Bounds on B₃¹³⁺ (equilateral triangle, R = 0.6 bohr) carried over from other molecules

Two electrons move in the continuum around fixed nuclei: B(1), B(2) and B(3) form an equilateral triangle of side R, where R = 0.6. In atomic units Ĥ = h₁ + h₂ + 1/r₁₂, with h = −∇²/2 − 5/r_B(1) − 5/r_B(2) − 5/r_B(3). Energies omit the nuclear repulsion, 3·25/0.6 = 125. The point group is D3h, with B(1) at (0.35, 0, 0), B(2) at (−0.17, 0.30, 0) and B(3) at (−0.17, −0.30, 0). How well do certified results for other charges and sizes bound the energy E of its lowest singlet and triplet, with no new integral?

Bounds are rounded outwards (lower ones down, upper ones up), with L/κ and its weighted sum rounded down. Percentages come from the printed numbers.

Let another molecule have the certified lower bound L, and fit on some of these centres when enlarged κ times. Scaling gives κT − ΣZ/r + 1/r₁₂ ≥ L/κ with its charges Z, where T is the kinetic energy. Averaging over equivalent placings shares those charges out. From a library of solved molecules of comparable charge and size, a linear program picks some, with weights w that use no more repulsion than Ĥ has (Σw ≤ 1), and leave a share t = 1 − Σwκ ≥ 0 of T. If charges totalling z are still missing, they and tT are bounded like a hydrogenic atom, which costs z²/t for singlets and 5z²/(8t) for triplets. Then E is at least Σ wL/κ less that cost. Each row names a molecule, its charges and the centres that it is put on, and κ is the first two centres' distance here over that in the molecule (rounded up if irrational).

singlets of diatomics | L | κ | Z at B(1) | L/κ | w
Ne₂¹⁸⁺ (10, 10) on B(1), B(2) | −154.873 | 0.6/0.4 = 1.5 | 20/3 | −103.249 | 0.25
C₂¹⁰⁺ (6, 6) on B(1), B(2) | −50.861 | 0.6/0.8 = 0.75 | 4 | −67.815 | 0.5
O₂¹⁴⁺ (8, 8) on B(1), B(2) | −91.269 | 0.6/0.6 = 1 | 16/3 | −91.269 | 0.25
weighted sum |  | 1 | 5 | −82.5370 | 1

No charge is missing, so E ≥ −82.5370.

singlets of up to three centres | L | κ | Z at B(1) | L/κ | w
Li₃⁷⁺ (3, 3, 3) on B(1), B(2), B(3) | −25.817 | 0.6/0.8 = 0.75 | 3 | −34.423 | 1/9
Be₃¹⁰⁺ (4, 4, 4) on B(1), B(2), B(3) | −38.735 | 0.6/0.8 = 0.75 | 4 | −51.647 | 1/3
C₃¹⁶⁺ (6, 6, 6) on B(1), B(2), B(3) | −92.328 | 0.6/0.5 = 1.2 | 6 | −76.940 | 5/9
weighted sum |  | 1 | 5 | −63.7849 | 1

No charge is missing, so E ≥ −63.7849. From above, the library's best singlet trial function for this shape, that of C₃¹⁶⁺ (6, 6, 6) on B(1), B(2), B(3), with κ = 1.2, has T ≤ 32.117, 1/r₁₂ ≤ 2.930 and Σ1/r ≥ 7.076 at B(1)/B(2)/B(3), so E ≤ 32.117/1.2² + (2.930 − 15·7.076)/1.2 ≤ −63.704.

triplets of diatomics | L | κ | Z at B(1) | L/κ | w
Ne₂¹⁸⁺ (10, 10) on B(1), B(2) | −146.584 | 0.6/0.4 = 1.5 | 20/3 | −97.723 | 0.25
C₂¹⁰⁺ (6, 6) on B(1), B(2) | −49.728 | 0.6/0.8 = 0.75 | 4 | −66.304 | 0.5
O₂¹⁴⁺ (8, 8) on B(1), B(2) | −88.981 | 0.6/0.6 = 1 | 16/3 | −88.981 | 0.25
weighted sum |  | 1 | 5 | −79.8280 | 1

No charge is missing, so E ≥ −79.8280.

triplets of up to three centres | L | κ | Z at B(1) | L/κ | w
Li₃⁷⁺ (3, 3, 3) on B(1), B(2), B(3) | −22.335 | 0.6/0.8 = 0.75 | 3 | −29.780 | 1/9
Be₃¹⁰⁺ (4, 4, 4) on B(1), B(2), B(3) | −35.182 | 0.6/0.8 = 0.75 | 4 | −46.910 | 1/3
C₃¹⁶⁺ (6, 6, 6) on B(1), B(2), B(3) | −82.623 | 0.6/0.5 = 1.2 | 6 | −68.853 | 5/9
weighted sum |  | 1 | 5 | −57.1973 | 1

No charge is missing, so E ≥ −57.1973. From above, the library's best triplet trial function for this shape, that of C₃¹⁶⁺ (6, 6, 6) on B(1), B(2), B(3), with κ = 1.2, has T ≤ 43.364, 1/r₁₂ ≤ 2.015 and Σ1/r ≥ 7.111 at B(1)/B(2)/B(3), so E ≤ 43.364/1.2² + (2.015 − 15·7.111)/1.2 ≤ −57.094.

Solving this system directly shows the losses. In brackets is each bound's distance from the direct upper bound, relative to the ionization energy (the ion's ground energy, from a separate trial function, less this level's upper bound: −33.108 + 63.711 = 30.603 for ¹A₁′, −33.108 + 57.097 = 23.989 for ³E′):

spin | direct enclosure | direct, without electron repulsion | carried lower bounds | carried upper bound
singlet | [−63.7116922, −63.7116598] | −66.222 (8.2%) | −82.5370 (62%), −63.7849 (0.24%) | −63.704 (0.025%)
triplet | [−57.0972428, −57.0972098] | −58.795 (7.1%) | −79.8280 (95%), −57.1973 (0.42%) | −57.094 (0.013%)

The carried bounds alone put the triplet at least 6.5067 above the singlet.